Raising a lower bound with many small moment matrices: 8 electrons in 6 orbitals of triazene with its N1–N2 bond stretched to 2.70 Å

Triazene (H₃N₃, SMILES NN=N, with its heavy atoms numbered from the left), with its N1–N2 bond stretched from 1.32 to 2.70 Å. Bond lengths in Å: N2–N3 1.22; N1–H4 1.02. We keep 8 electrons in 6 localized RHF/6-31G* orbitals, and freeze the other 16. Filled in the mean field: 1 = sp(N2), 2 = σ(N1–N2), 3 = σ(N1–H4), 4 = p(N1). Empty: 5 = σ*(N1–N2–N3), 6 = σ*(N1–H4).

Let a_p and b_p remove an up and a down electron from orbital p, and E_pq = a_p†a_q + b_p†b_q. Then H = Σ h_pq E_pq + ½ Σ (pq|rs) (E_pq E_rs − δ_qr E_ps) is defined by these rounded integrals, with h_pq = h_qp and (pq|rs) = (qp|rs) = (rs|pq). Any others are set to zero. That can drop small repulsion integrals. With that and the rounding, this H is only a model of the active space. Energies are in millihartree.
h11 = −2984, h22 = −3598, h33 = −3473, h44 = −3291, h55 = −2736, h66 = −2614, h12 = −66, h13 = 46, h15 = 115, h16 = 4, h23 = −339, h25 = −346, h26 = −163, h35 = 146, h36 = −481, h56 = 62
(11|11) = 790, (11|22) = 296, (11|33) = 207, (11|44) = 196, (11|55) = 509, (11|66) = 171, (22|22) = 566, (22|33) = 442, (22|44) = 527, (22|55) = 391, (22|66) = 444, (33|33) = 640, (33|44) = 506, (33|55) = 302, (33|66) = 625, (44|44) = 635, (44|55) = 317, (44|66) = 509, (55|55) = 488, (55|66) = 279, (66|66) = 663
(12|12) = 18, (13|13) = 8, (15|15) = 69, (23|23) = 57, (24|24) = 82, (25|25) = 118, (26|26) = 35, (34|34) = 33, (35|35) = 47, (36|36) = 156, (45|45) = 12, (46|46) = 25, (56|56) = 14
(11|12) = −12, (11|13) = 6, (11|16) = 10, (11|23) = −60, (11|25) = −124, (11|26) = −13, (11|35) = 96, (11|36) = 25, (11|56) = 11, (22|12) = 12, (22|13) = −10, (22|15) = −23, (22|23) = 15, (22|25) = 131, (22|26) = 24, (22|35) = −34, (22|36) = 109, (22|56) = −20, (33|12) = 7, (33|13) = −5, (33|15) = −15, (33|16) = −3, (33|23) = 107, (33|25) = 80, (33|26) = 49, (33|35) = −81, (33|36) = 27, (33|56) = −16, (44|12) = 8, (44|13) = −7, (44|15) = −18, (44|16) = −3, (44|23) = 59, (44|25) = 134, (44|26) = 46, (44|35) = −74, (44|36) = 122, (44|56) = −32, (55|15) = −9, (55|16) = 4, (55|23) = −30, (55|25) = −36, (55|26) = 4, (55|35) = 45, (55|36) = 59, (66|12) = 6, (66|13) = −5, (66|15) = −15, (66|16) = −4, (66|23) = 103, (66|25) = 100, (66|26) = 46, (66|35) = −85, (66|36) = 4, (66|56) = −14
(12|13) = −12, (12|15) = −34, (12|25) = 4, (13|15) = 23, (13|25) = −3, (15|16) = 4, (15|25) = −6, (15|36) = −3, (16|25) = −3, (23|25) = 21, (23|26) = 34, (23|35) = −23, (23|36) = 3, (23|56) = 4, (24|34) = 28, (24|45) = 21, (24|46) = 25, (25|26) = 12, (25|35) = −49, (25|36) = 38, (25|56) = −12, (26|35) = −4, (26|36) = 31, (26|56) = 4, (34|46) = 23, (35|36) = −13, (35|56) = 15, (36|56) = −27

E₀ is the lowest energy of this finite-basis H for 8 electrons with total spin 0. ⟨H⟩ is linear in the moments γ_pq = ⟨E_pq⟩ and Γ(pq|rs) = ⟨E_pq E_rs⟩ − δ_qr γ_ps, the spin-free one- and two-electron reduced density matrices (RDMs). As H is real, we can take the state to be real, with γ_pq = γ_qp and Γ(pq|rs) = Γ(rs|pq) = Γ(qp|sr). Minimizing ⟨H⟩ over all values of the moments that meet a chosen set of necessary conditions is a semidefinite program, and gives a lower bound (the variational 2-RDM method, or bootstrap).

Our operators are the excitations E_pq, the triplet excitations M_pq = √6 b_p†a_q, the singlet pairs S_pq = b_q a_p + b_p a_q, the triplet pairs T_pq = √6 a_q a_p, the hole pairs S† and T†, and c_p = √2 a_p and c†. The square roots only clear fractions. Averaging a state over all directions of its spin leaves γ and Γ unchanged, so we always do so, for trial states too. Then γ and Γ determine the averages of our operators' products. Normal ordering gives
⟨M_pq†M_rs⟩ = 3δ_pr γ_qs − Γ(qp|rs) − 2Γ(qs|rp)
⟨S_pq†S_rs⟩ = Γ(pr|qs) + Γ(ps|qr)

The N-representability conditions that we impose are:
- Sum rules, two for the number of electrons and one for the total spin: Σ γ_pp = 8, Σ_r Γ(pq|rr) = 7γ_pq and Σ_r Γ(pr|rq) = −2γ_pq.
- Box bounds: 0 ≤ γ_pp ≤ 2, 0 ≤ Γ(pp|qq) ≤ 4, and any other γ is within ±1 and Γ within ±2.
- ⟨A†A⟩ ≥ 0 for each single operator A above.
- The square O†O has ⟨O†O⟩ ≥ 0 for every real combination O of the operators in a chosen basis, so that their moment matrix ⟨A†B⟩ is positive semidefinite. It has a block for each type of operator, and the constant 1 counts as type E. Complete blocks give the P (S, T), Q (S†, T†) and G (E, M) conditions.

This H is small enough to diagonalize, so we do that first. To make a trial state, we take the main kets of the exact lowest state, and optimize and round their amplitudes. This trial state, which we don't normalize, gives an upper bound. In its kets, pq creates the singlet pair a_p†b_q† + a_q†b_p†, and pp creates a_p†b_p†.
ψ = 500|11 22 33 44⟩ − 79|11 33 44 55⟩ − 54|11 23 44 55⟩ − 43|11 22 44 55⟩ − 42|11 22 44 66⟩ − 34|11 25 33 44⟩ + 28|11 22 35 44⟩ − 24|22 33 44 55⟩ − 11|12 33 44 55⟩ − 10|11 25 36 44⟩ + 9|11 44 55 66⟩ − 8|11 22 33 66⟩ − 6|11 33 44 66⟩ + 6|13 22 44 55⟩ + 5|11 23 44 66⟩ − 4|11 22 33 55⟩ + 4|11 22 36 44⟩ − 4|11 36 44 55⟩ + 3|11 25 44 66⟩ − 2|11 33 44 56⟩ − 2|22 33 44 56⟩ + 2|22 44 55 66⟩
Its energy is U ≈ −15816.214, and its correlation energy, counted from its first ket, is 55. The orbitals hold 1.99, 1.92, 1.94, 2.00, 0.13 and 0.02 electrons. By the gap we mean U minus the lower bound, and by a gain or loss a rise or fall of the lower bound. We also solve with complete blocks beforehand, and use that bound and E₀ to judge our progress and decide when to stop.

We start with these operators in the basis:
Complete blocks: S†, T†
The bound is then −16022.6.

Small matrices are cheaper than large ones, so instead of enlarging that basis we now choose small sets of operators of one type, and require each set's own moment matrix to be positive semidefinite. Sets may overlap. A step can start a new set, extend one, or merge two, and its cost is the number of new entries below the diagonal. At each step we look for moves that would rule out the current minimizer, and shortlist them by cheap estimates that use ψ. We try each candidate by solving again, and keep the one that gains most for its cost. Those that we show or work through are picked afterwards: the best of each sort of move, and a random sample of the others. Choices are made before rounding, and ties or very near ties are broken arbitrarily. Gains, losses and computed bounds follow from the rounded gaps, so a very small gain or loss shows as zero. Moments, matrix entries, weights and other diagnostics are each rounded from unrounded values, so they can disagree in the last digits, or show as zero when small. Numbers are computed in floating point unless they are called proved. Proved bounds are rounded outwards, and the windows between them come from the printed numbers, as do percentages. By the minimizer we mean the optimal moments, taken near their analytic centre if they aren't unique.

Step 1, showing only what we keep:
step | gap | choice | cost | gain
1 | 206.4 | start {M36, M56} | 1 | 65.7

The dual solution is a certificate: it writes ⟨H⟩ as the bound plus nonnegative terms, such as weighted squares. A term's slack is its value in ψ, so the slacks add up to the gap and show where the bound, or ψ, falls short. In a tight certificate, an operator's square can therefore have a large weight only if the operator nearly annihilates ψ. A certificate's split into squares isn't unique, so squares that we quote in different places can come from different splits.

Step 2. The gap is 140.7. We try 21 candidates, and show 7.
Slack in each block or other part of the certificate, leaving out any that rounds to zero: single operators 1, M 5, S† 105, T† 30.
candidate | a violated O | ⟨O†O⟩ | in ψ | cost | gain
add M26 to {M36, M56} | M26 − 0.9 M56 | −1.4 | 0.04 | 2 | 27.0
start {E56, E66} | E56 − E66 | −0.90 | 0.046 | 1 | 4.2
start {M25, M66} | M66 − 0.9 M25 | −0.75 | 0.17 | 1 | 11.3
start {M26, M56} | M26 − 0.9 M56 | −1.4 | 0.04 | 1 | 24.3
start {M55, M56} | M55 − M56 | −3.5 | 0.09 | 1 | 5.1
start {M55, M56, M65} | M56 − 0.9 M55 + 0.8 M65 | −7.6 | 0.24 | 3 | 5.3
start {S56, S66} | S56 − S66 | −2.2 | 0.03 | 1 | 5.5
We start {M26, M56}.

Step 3. The gap is 116.4. We try 18 candidates, and show 7.
Terms with most slack, taking at most one from each block: the square of S25† + 0.7 S36† − 0.68 S35† − 0.53 S56† + … with weight 37 has 37; the square of T23† − 0.39 T25† + 0.37 T26† − 0.21 T35† + … with weight 114 has 21.
The minimizer has Γ(55|56) = −0.75 (0.00 in ψ; coefficient 0 in ⟨H⟩), γ55 = 0.40, Γ(55|55) = 0.14, Γ(55|66) = 0.18 and Γ(56|65) = 0.00. For O = M55 − M65,
⟨O†O⟩ = [3γ55 − 3Γ(55|55)] + [3γ55 − 2Γ(55|66) − Γ(56|65)] + 6Γ(55|56) = 0.78 + 0.84 − 4.50 = −2.88, against 0.41 in ψ.
candidate | a violated O | ⟨O†O⟩ | in ψ | cost | gain
add M66 to {M36, M56} | M56 + M66 | −5.4 | 0.05 | 2 | 10.4
start {E56, E65, E66} | E66 − 0.8 E56 − 0.8 E65 | −2.9 | 0.14 | 3 | 4.7
start {M42, M45} | M45 − 0.4 M42 | −0.13 | 0.001 | 1 | 2.3
start {M55, M56, M66} | M56 + 0.8 M66 − 0.6 M55 | −7.1 | 0.06 | 3 | 6.5
start {M55, M65} | M55 − M65 | −2.9 | 0.41 | 1 | 1.9
start {M56, M66} | M56 + M66 | −5.4 | 0.05 | 1 | 6.3
start {S55, S56} | S55 + S56 | −2.6 | 0.21 | 1 | 4.1
We start {M56, M66}.

Step 4. The gap is 110.1. We try 23 candidates, and show 7.
The minimizer has Γ(36|66) = 0.24 (0.00 in ψ; coefficient 8 in ⟨H⟩, counting every term with this moment), Γ(66|66) = 0.16 (0.01 in ψ), γ66 = 0.16, Γ(33|66) = 0.06 and Γ(36|63) = −0.06. For O = M66 + 0.8 M36,
⟨O†O⟩ = [3γ66 − 3Γ(66|66)] + 0.64[3γ66 − 2Γ(33|66) − Γ(36|63)] − 4.8Γ(36|66) = 0.00 + 0.27 − 1.15 = −0.88, against 0.041 in ψ.
candidate | a violated O | ⟨O†O⟩ | in ψ | cost | gain
merge {M36, M56} and {M56, M66} | M66 + 0.8 M36 | −0.88 | 0.041 | 1 | 4.1
add M65 to {M26, M56} | M56 − 0.8 M65 | −2.1 | 0.35 | 2 | 0.5
add M35 to {M56, M66} | M66 + 0.9 M35 | −0.45 | 0.095 | 2 | 5.5
start {M26, M66} | M66 − 0.8 M26 | −0.62 | 0.008 | 1 | 2.5
start {M35, M66} | M66 + 0.9 M35 | −0.45 | 0.095 | 1 | 5.5
start {M36, M66} | M66 + 0.8 M36 | −0.88 | 0.041 | 1 | 3.3
start {S36, S66} | S36 − 0.7 S66 | −0.52 | 0.024 | 1 | 3.3
We start {M35, M66}.

Step 5. The gap is 104.6. We try 18 candidates, and show 6.
The off-diagonal moments that lower the minimizer's energy most, relative to ψ, are γ23 = 0.15 (0.05 in ψ; coefficient −678 in ⟨H⟩), γ25 = 0.00 (−0.10 in ψ; coefficient −692 in ⟨H⟩), Γ(11|25) = 0.00 (−0.19 in ψ; coefficient −248 in ⟨H⟩) and Γ(36|44) = −0.15 (0.04 in ψ; coefficient 244 in ⟨H⟩).
The minimizer has Γ(36|66) = 0.23 (0.00 in ψ; coefficient 8 in ⟨H⟩), Γ(26|66) = −0.21 (0.00 in ψ; coefficient 92 in ⟨H⟩), Γ(22|66) = 0.19, Γ(23|66) = 0.07, Γ(26|62) = −0.08, Γ(26|63) = −0.03, Γ(33|66) = 0.05, Γ(36|63) = −0.05 and Γ(66|66) = 0.11. For O = S36 − S66 − 0.7 S26,
⟨O†O⟩ = [Γ(33|66) + Γ(36|63)] + 2Γ(66|66) + 0.49[Γ(22|66) + Γ(26|62)] − 4Γ(36|66) − 1.4[Γ(23|66) + Γ(26|63)] + 2.8Γ(26|66) = 0.00 + 0.22 + 0.05 − 0.92 − 0.06 − 0.59 = −1.30, against 0.05 in ψ.
candidate | a violated O | ⟨O†O⟩ | in ψ | cost | gain
merge {M36, M56} and {M56, M66} | M66 + 0.8 M36 | −0.75 | 0.041 | 1 | 3.4
merge {M26, M56} and {M56, M66} | M26 − M66 | −1.0 | 0.01 | 1 | 3.4
add M62 to {M35, M66} | M66 + 0.5 M35 − 0.2 M62 | −0.29 | 0.23 | 2 | 6.7
start {E25, E36, E63} | E36 + 0.8 E25 + 0.4 E63 | −0.31 | 0.23 | 3 | 3.1
start {S26, S36, S66} | S36 − S66 − 0.7 S26 | −1.3 | 0.05 | 3 | 5.0
start {S36, S66} | S36 − 0.8 S66 | −0.61 | 0.030 | 1 | 3.2
We merge {M26, M56} and {M56, M66}.

Step 6. The gap is 101.2. We try 20 candidates, and show 7.
The minimizer has Γ(25|55) = 0.18 (0.03 in ψ; coefficient −72 in ⟨H⟩), Γ(22|55) = 0.37, Γ(25|52) = −0.14 and Γ(55|55) = 0.05. For O = S55 − 0.8 S25,
⟨O†O⟩ = 2Γ(55|55) + 0.64[Γ(22|55) + Γ(25|52)] − 3.2Γ(25|55) = 0.10 + 0.15 − 0.58 = −0.33, against 0.16 in ψ.
candidate | a violated O | ⟨O†O⟩ | in ψ | cost | gain
merge {M35, M66} and {M26, M56, M66} | M56 − 0.9 M35 − 0.1 M26 | −0.87 | 0.13 | 2 | 4.3
add M35 to {M36, M56} | M56 − 0.9 M35 | −0.86 | 0.13 | 2 | 2.7
add M65 to {M35, M66} | M35 − 0.9 M65 + 0.9 M66 | −1.2 | 0.45 | 2 | 8.0
add M35 to {M26, M56, M66} | M56 − 0.9 M35 | −0.86 | 0.13 | 3 | 4.3
add M65 to {M26, M56, M66} | M56 − 0.9 M65 | −5.7 | 0.42 | 3 | 4.0
start {M25, M56} | M56 + 0.9 M25 | −0.65 | 0.20 | 1 | 0.7
start {S25, S55} | S55 − 0.8 S25 | −0.33 | 0.16 | 1 | 5.2
We start {S25, S55}.

Step 7. The gap is 96.0. We try 22 candidates, and show 8.
candidate | a violated O | ⟨O†O⟩ | in ψ | cost | gain
merge {M35, M66} and {M26, M56, M66} | M56 − 0.8 M35 − 0.1 M26 | −0.65 | 0.11 | 2 | 3.5
add M55 to {M36, M56} | M36 − 0.9 M55 | −0.54 | 0.081 | 2 | 5.8
add M65 to {M36, M56} | M56 − 0.8 M65 | −1.6 | 0.35 | 2 | 0.1
add M65 to {M35, M66} | M66 + 0.9 M35 − 0.8 M65 | −0.92 | 0.36 | 2 | 6.9
add M65 to {M26, M56, M66} | M56 − 0.8 M65 | −1.6 | 0.35 | 3 | 2.3
start {M35, M56} | M56 − 0.8 M35 | −0.64 | 0.11 | 1 | 0.9
start {M56, M65} | M56 − 0.8 M65 | −1.6 | 0.35 | 1 | 0.1
start {S36, S66} | S36 − 0.8 S66 | −0.53 | 0.030 | 1 | 3.8
We start {S36, S66}.

Step 8. The gap is 92.2. We try 26 candidates, and show 7.
The minimizer has Γ(56|56) = 0.37 (0.01 in ψ; coefficient 14 in ⟨H⟩), Γ(55|66) = 0.17 (0.00 in ψ), γ55 = 0.48, γ56 = 0.16, γ66 = 0.15, Γ(55|55) = 0.18, Γ(55|56) = −0.06 and Γ(56|65) = 0.00. For O = M56 + 0.6 M65 − 0.4 M55,
⟨O†O⟩ = [3γ66 − 2Γ(55|66) − Γ(56|65)] + 0.36[3γ55 − 2Γ(55|66) − Γ(56|65)] + 0.16[3γ55 − 3Γ(55|55)] − 3.6Γ(56|56) − 0.8[3γ56 − 3Γ(55|56)] + 1.44Γ(55|56) = 0.11 + 0.40 + 0.14 − 1.33 − 0.53 − 0.09 = −1.30, against 0.13 in ψ.
candidate | a violated O | ⟨O†O⟩ | in ψ | cost | gain
add M55 to {M26, M56, M66} | M56 − 0.6 M55 | −0.34 | 0.058 | 3 | 7.3
add S35 to {S25, S55} | S55 − 0.8 S25 + 0.8 S35 | −0.44 | 0.10 | 2 | 7.6
add S36 to {S25, S55} | S36 + 0.5 S55 | −0.15 | 0.057 | 2 | 1.5
start {M55, M56, M65} | M56 + 0.6 M65 − 0.4 M55 | −1.3 | 0.13 | 3 | 1.7
start {M56, M65} | M56 + 0.7 M65 | −0.92 | 0.17 | 1 | 0.1
start {M65, M66} | M66 − 0.5 M65 | −0.21 | 0.10 | 1 | 1.4
start {S36, S56} | S36 − 0.6 S56 | −0.11 | 0.005 | 1 | 4.3
We start {S36, S56}.

Step 9. The gap is 87.9. We try 21 candidates, and show 6.
candidate | a violated O | ⟨O†O⟩ | in ψ | cost | gain
add S35 to {S25, S55} | S55 − 0.8 S25 + 0.6 S35 | −0.26 | 0.10 | 2 | 6.0
add S35 to {S36, S56} | S36 − 0.7 S56 − 0.6 S35 | −0.23 | 0.049 | 2 | 8.3
start {E25, E36, E63} | E36 + 0.8 E25 + 0.4 E63 | −0.29 | 0.23 | 3 | 8.9
start {M42, M45} | M45 − 0.4 M42 | −0.15 | 0.001 | 1 | 2.9
start {M45, M46} | M45 + 0.7 M46 | −0.45 | 0.001 | 1 | 1.0
start {S45, S46} | S46 − 0.5 S45 | −0.29 | 0.049 | 1 | 2.2
We add S35 to {S36, S56}.

Step 10. The gap is 79.6. We try 18 candidates, and show 7.
The minimizer has Γ(55|56) = −0.21 (0.00 in ψ; coefficient 0 in ⟨H⟩), Γ(55|66) = 0.16 (0.00 in ψ), γ55 = 0.56, γ56 = 0.02, γ66 = 0.12, Γ(55|55) = 0.15 and Γ(56|65) = 0.00. For O = M56 − 0.4 M55,
⟨O†O⟩ = [3γ66 − 2Γ(55|66) − Γ(56|65)] + 0.16[3γ55 − 3Γ(55|55)] − 0.8[3γ56 − 3Γ(55|56)] = 0.04 + 0.20 − 0.55 = −0.31, against 0.050 in ψ.
candidate | a violated O | ⟨O†O⟩ | in ψ | cost | gain
merge {S25, S55} and {S35, S36, S56} | S55 + S56 + 0.5 S35 + 0.5 S36 | −0.81 | 0.19 | 6 | 16.2
add S56 to {S25, S55} | S56 + 0.9 S55 − 0.7 S25 | −0.94 | 0.12 | 2 | 5.1
start {M23, M33} | M33 + 0.5 M23 | −0.091 | 0.015 | 1 | 2.6
start {M26, M55, M56} | M56 − 0.5 M26 − 0.5 M55 | −0.53 | 0.055 | 3 | 4.5
start {M42, M45} | M45 − 0.3 M42 | −0.12 | 0.001 | 1 | 1.1
start {M42, M45, M46} | M45 + 0.8 M46 − 0.3 M42 | −1.3 | <0.01 | 3 | 3.4
start {M55, M56} | M56 − 0.4 M55 | −0.31 | 0.050 | 1 | 1.8
We merge {S25, S55} and {S35, S36, S56}.

Step 11. The gap is 63.4. We try 18 candidates, and show 8.
Terms with most slack: the square of S33† − 0.46 S35† + 0.27 S66† + 0.23 S22† + … with weight 132 has 21; the square of T23† + 0.16 T56† + 0.1 T26† − 0.08 T13† + … with weight 134 has 17.
Off the diagonal, the energy is lowered most by γ25 = 0.00 (−0.10 in ψ; coefficient −692 in ⟨H⟩), Γ(36|44) = −0.16 (0.04 in ψ; coefficient 244 in ⟨H⟩) and Γ(11|25) = −0.01 (−0.19 in ψ; coefficient −248 in ⟨H⟩).
The minimizer has Γ(55|66) = 0.14 (0.00 in ψ) and Γ(33|55) = 0.59 (0.17 in ψ). For A = M56, B = M66 and C = M35,
⟨A†A⟩ = 3γ66 − 2Γ(55|66) − Γ(56|65) = 0.012
⟨A†B⟩ = −3Γ(56|66) = 0.021, ⟨B†B⟩ = 3γ66 − 3Γ(66|66) = 0.03
⟨A†C⟩ = −3Γ(35|65) = 0.069, ⟨B†C⟩ = −Γ(35|66) − 2Γ(36|65) = −0.055, ⟨C†C⟩ = 3γ55 − 2Γ(33|55) − Γ(35|53) = 0.28
So O = A − 0.7B − 0.4C has ⟨O†O⟩ = −0.044, against 0.064 in ψ.
candidate | a violated O | ⟨O†O⟩ | in ψ | cost | gain
merge {M36, M56} and {M26, M56, M66} | M66 + 0.5 M36 − 0.4 M26 | −0.053 | 0.020 | 2 | 1.5
add M26 to {M36, M56} | M56 − 0.3 M26 + 0.2 M36 | −0.012 | 0.045 | 2 | 0.8
add M65 to {M36, M56} | M56 − 0.9 M65 | −5.0 | 0.42 | 2 | 0.7
add M56 to {M35, M66} | M56 − 0.7 M66 − 0.4 M35 | −0.044 | 0.064 | 2 | 1.0
add M65 to {M26, M56, M66} | M56 − 0.9 M65 | −5.0 | 0.42 | 3 | 1.4
start {E36, E52} | E36 + 0.3 E52 | −0.041 | 0.14 | 1 | 0.5
start {M23, M33} | M33 + 0.9 M23 | −0.10 | 0.017 | 1 | 0.9
start {M56, M65} | M56 − 0.9 M65 | −5.0 | 0.42 | 1 | 0.7
We start {M23, M33}.

Step 12. The gap is 62.5. We try 24 candidates, and show 7.
Slack by part: M 5, S 6, S† 28, T† 24.
The minimizer has Γ(66|66) = 0.08 (0.01 in ψ) and Γ(36|66) = 0.04 (0.00 in ψ; coefficient 8 in ⟨H⟩). For A = M66, B = M36 and C = M26,
⟨A†A⟩ = 3γ66 − 3Γ(66|66) = 0.040
⟨A†B⟩ = −3Γ(36|66) = −0.119, ⟨B†B⟩ = 3γ66 − 2Γ(33|66) − Γ(36|63) = 0.20
⟨A†C⟩ = −3Γ(26|66) = 0.071, ⟨B†C⟩ = −2Γ(23|66) − Γ(26|63) = −0.01, ⟨C†C⟩ = 3γ66 − 2Γ(22|66) − Γ(26|62) = 0.12
So O = A + 0.5B − 0.4C has ⟨O†O⟩ = −0.063, against 0.020 in ψ.
candidate | a violated O | ⟨O†O⟩ | in ψ | cost | gain
merge {M36, M56} and {M26, M56, M66} | M66 + 0.5 M36 − 0.4 M26 | −0.063 | 0.020 | 2 | 1.5
add M26 to {M36, M56} | M56 − 0.3 M26 + 0.2 M36 | −0.012 | 0.045 | 2 | 0.8
add M56 to {M35, M66} | M56 − 0.7 M66 − 0.4 M35 | −0.051 | 0.064 | 2 | 1.2
add M63 to {M26, M56, M66} | M56 − 0.3 M26 + 0.1 M63 | −0.052 | 0.10 | 3 | 1.3
start {M16, M53} | M16 + 0.04 M53 | −0.0083 | 0.0091 | 1 | 0.4
start {M16, M66} | M16 + 0.8 M66 | −0.14 | 0.004 | 1 | 0.4
start {M56, M63} | M56 + 0.1 M63 | −0.028 | 0.11 | 1 | 0.3
We merge {M36, M56} and {M26, M56, M66}.

Step 13. The gap is 61.0. We try 20 candidates, and show 6.
The minimizer has Γ(11|66) = 0.186 (0.03 in ψ), Γ(16|66) = 0.037 (0.00 in ψ; coefficient −8 in ⟨H⟩), γ66 = 0.095, Γ(16|61) = −0.09 and Γ(66|66) = 0.07. For O = M16 + 0.7 M66,
⟨O†O⟩ = [3γ66 − 2Γ(11|66) − Γ(16|61)] + 0.49[3γ66 − 3Γ(66|66)] − 4.2Γ(16|66) = 0.003 + 0.037 − 0.155 = −0.115, against 0.003 in ψ.
candidate | a violated O | ⟨O†O⟩ | in ψ | cost | gain
merge {M35, M66} and {M26, M36, M56, M66} | M56 − 0.3 M35 − 0.2 M26 + 0.1 M36 | −0.018 | 0.053 | 3 | 1.2
add M56 to {M35, M66} | M56 − 0.5 M66 − 0.3 M35 | −0.032 | 0.055 | 2 | 1.1
add S55 to {S36, S66} | S66 + 0.9 S55 | −1.4 | 0.26 | 2 | 0.2
add S23 to {S25, S35, S36, S55, S56} | S55 − 0.7 S25 + 0.4 S35 − 0.2 S23 | −0.039 | 0.086 | 5 | 1.9
start {E26, E53, E56} | E26 + 0.4 E56 − 0.1 E53 | −0.025 | 0.015 | 3 | 0.4
start {M16, M66} | M16 + 0.7 M66 | −0.12 | 0.003 | 1 | 0.4
We add M56 to {M35, M66}.

Step 14. The gap is 59.9. We try 20 candidates, and show 7.
The minimizer has Γ(11|66) = 0.17 (0.03 in ψ). For A = M16 and B = M53,
⟨A†A⟩ = 3γ66 − 2Γ(11|66) − Γ(16|61) = 0
⟨A†B⟩ = −2Γ(15|36) − Γ(16|35) = −0.21, ⟨B†B⟩ = 3γ33 − 2Γ(33|55) − Γ(35|53) = 4.87
So O = A + 0.04B has ⟨O†O⟩ = −0.0090, against 0.0091 in ψ.
candidate | a violated O | ⟨O†O⟩ | in ψ | cost | gain
merge {S36, S66} and {S25, S35, S36, S55, S56} | S66 + 0.9 S55 − 0.2 S35 − 0.1 S25 − 0.01 S56 | −1.9 | 0.27 | 4 | 0.6
add M53 to {M26, M36, M56, M66} | M56 − 0.6 M26 + 0.1 M53 | −0.046 | 0.10 | 4 | 1.6
add M65 to {M26, M36, M56, M66} | M56 − 0.8 M65 | −2.3 | 0.35 | 4 | 0.4
add S23 to {S25, S35, S36, S55, S56} | S55 − 0.8 S25 + 0.4 S35 − 0.2 S23 | −0.037 | 0.084 | 5 | 1.4
start {E36, E52} | E36 + 0.3 E52 | −0.053 | 0.14 | 1 | 0.7
start {E56, E65} | E56 + 0.8 E65 | −0.71 | 0.12 | 1 | 0.2
start {M16, M53} | M16 + 0.04 M53 | −0.0090 | 0.0091 | 1 | 0.4
We start {E36, E52}.

Step 15. The gap is 59.2. We try 24 candidates, and show 6.
candidate | a violated O | ⟨O†O⟩ | in ψ | cost | gain
add E15 to {E36, E52} | E36 − 0.9 E15 + 0.3 E52 | −0.087 | 0.13 | 2 | 1.9
add E25 to {E36, E52} | E36 + 0.8 E25 + 0.4 E52 | −0.15 | 0.15 | 2 | 3.7
add M53 to {M26, M36, M56, M66} | M56 − 0.7 M26 + 0.1 M53 | −0.053 | 0.095 | 4 | 1.7
start {E25, E36, E63} | E25 + E36 + 0.4 E63 | −0.22 | 0.26 | 3 | 3.9
start {S33, S35, S66} | S66 − 0.6 S35 + 0.2 S33 | −0.21 | 0.059 | 3 | 0.9
start {S35, S66} | S66 − 0.7 S35 | −0.091 | 0.094 | 1 | 0.1
We add E25 to {E36, E52}.

Steps 16 to 19, showing only what we keep:
step | gap | choice | cost | gain
16 | 55.5 | add E55 to {E25, E36, E52} | 3 | 8.7
17 | 46.8 | start {M13, M16} | 1 | 2.2
18 | 44.6 | add E63 to {E25, E36, E52, E55} | 4 | 6.7
19 | 37.9 | start {M56, M65} | 1 | 3.6

We stop here to keep the program small. We end with 8 sets and 33 entries, for which the bound is −15850.5 and the gap is 34.3:
set | loss if removed
E25, E36, E52, E55, E63 | 25.1
M23, M33 | 0.0
M26, M36, M56, M66 | 12.8
M35, M56, M66 | 1.8
M13, M16 | 2.2
M56, M65 | 3.6
S36, S66 | 1.7
S25, S35, S36, S55, S56 | 23.5
Merging all the sets of each type would take 70 entries and leave a gap of 28.42.

Completing every block, which gives all of P, Q and G, would leave a gap of 2.041. Adding the T1 and T2 conditions as well, ⟨O†O + OO†⟩ ≥ 0 for every cubic O, would leave 0.269.

The sum-of-squares certificate for the conditions that we chose, rounded to rational numbers and verified in exact arithmetic, proves E₀ ≥ −15850.5. These are some of its main squares:
weight | operator | slack
260 | S23† + 0.25 S33† + 0.13 S26† − 0.09 S55† + … | 1.3
154 | S22† + 0.27 S25† + 0.16 S55† + 0.13 S44† + … | 1.0
139 | S33† − 0.31 S35† − 0.21 S36† + 0.17 S66† + … | 7.1
109 | E36 + 0.55 E25 − 0.26 E55 + 0.19 E52 + … | 4.6
63 | T36† + 0.7 T26† + 0.24 T35† − 0.2 T16† + … | 0.1
29 | S25 − 0.99 S55 − 0.73 S35 − 0.49 S56 + … | 2.4
To see why S23† and S55† go together, note that S23†|11 23 44 55⟩ = −S55†|11 22 33 44⟩. These kets have amplitudes −54 and 500 in ψ, so they cancel in S23† − 0.11 S55†. Its square averages to 0.0021 in ψ, against 0.045 for S23† alone.
Note that S22†|11 33 44 55⟩ = S55†|11 22 33 44⟩. These kets have amplitudes −79 and 500 in ψ, so they cancel in S22† + 0.16 S55†. Its square averages to 0.0011 in ψ, against 0.094 for S22† alone.
Note that S33†|11 22 44 66⟩ = S66†|11 22 33 44⟩. These kets have amplitudes −42 and 500 in ψ, so they cancel in S33† + 0.084 S66†. Its square averages to 0.028 in ψ, against 0.055 for S33† alone.

With the trial state, we have proved −15850.5 ≤ E₀ ≤ −15816.2, a window of 34.3, or 62% of ψ's correlation energy. Our earlier diagonalization gave E₀ ≈ −15816.5, so the lower bound is off by 34.0 and the upper by 0.3.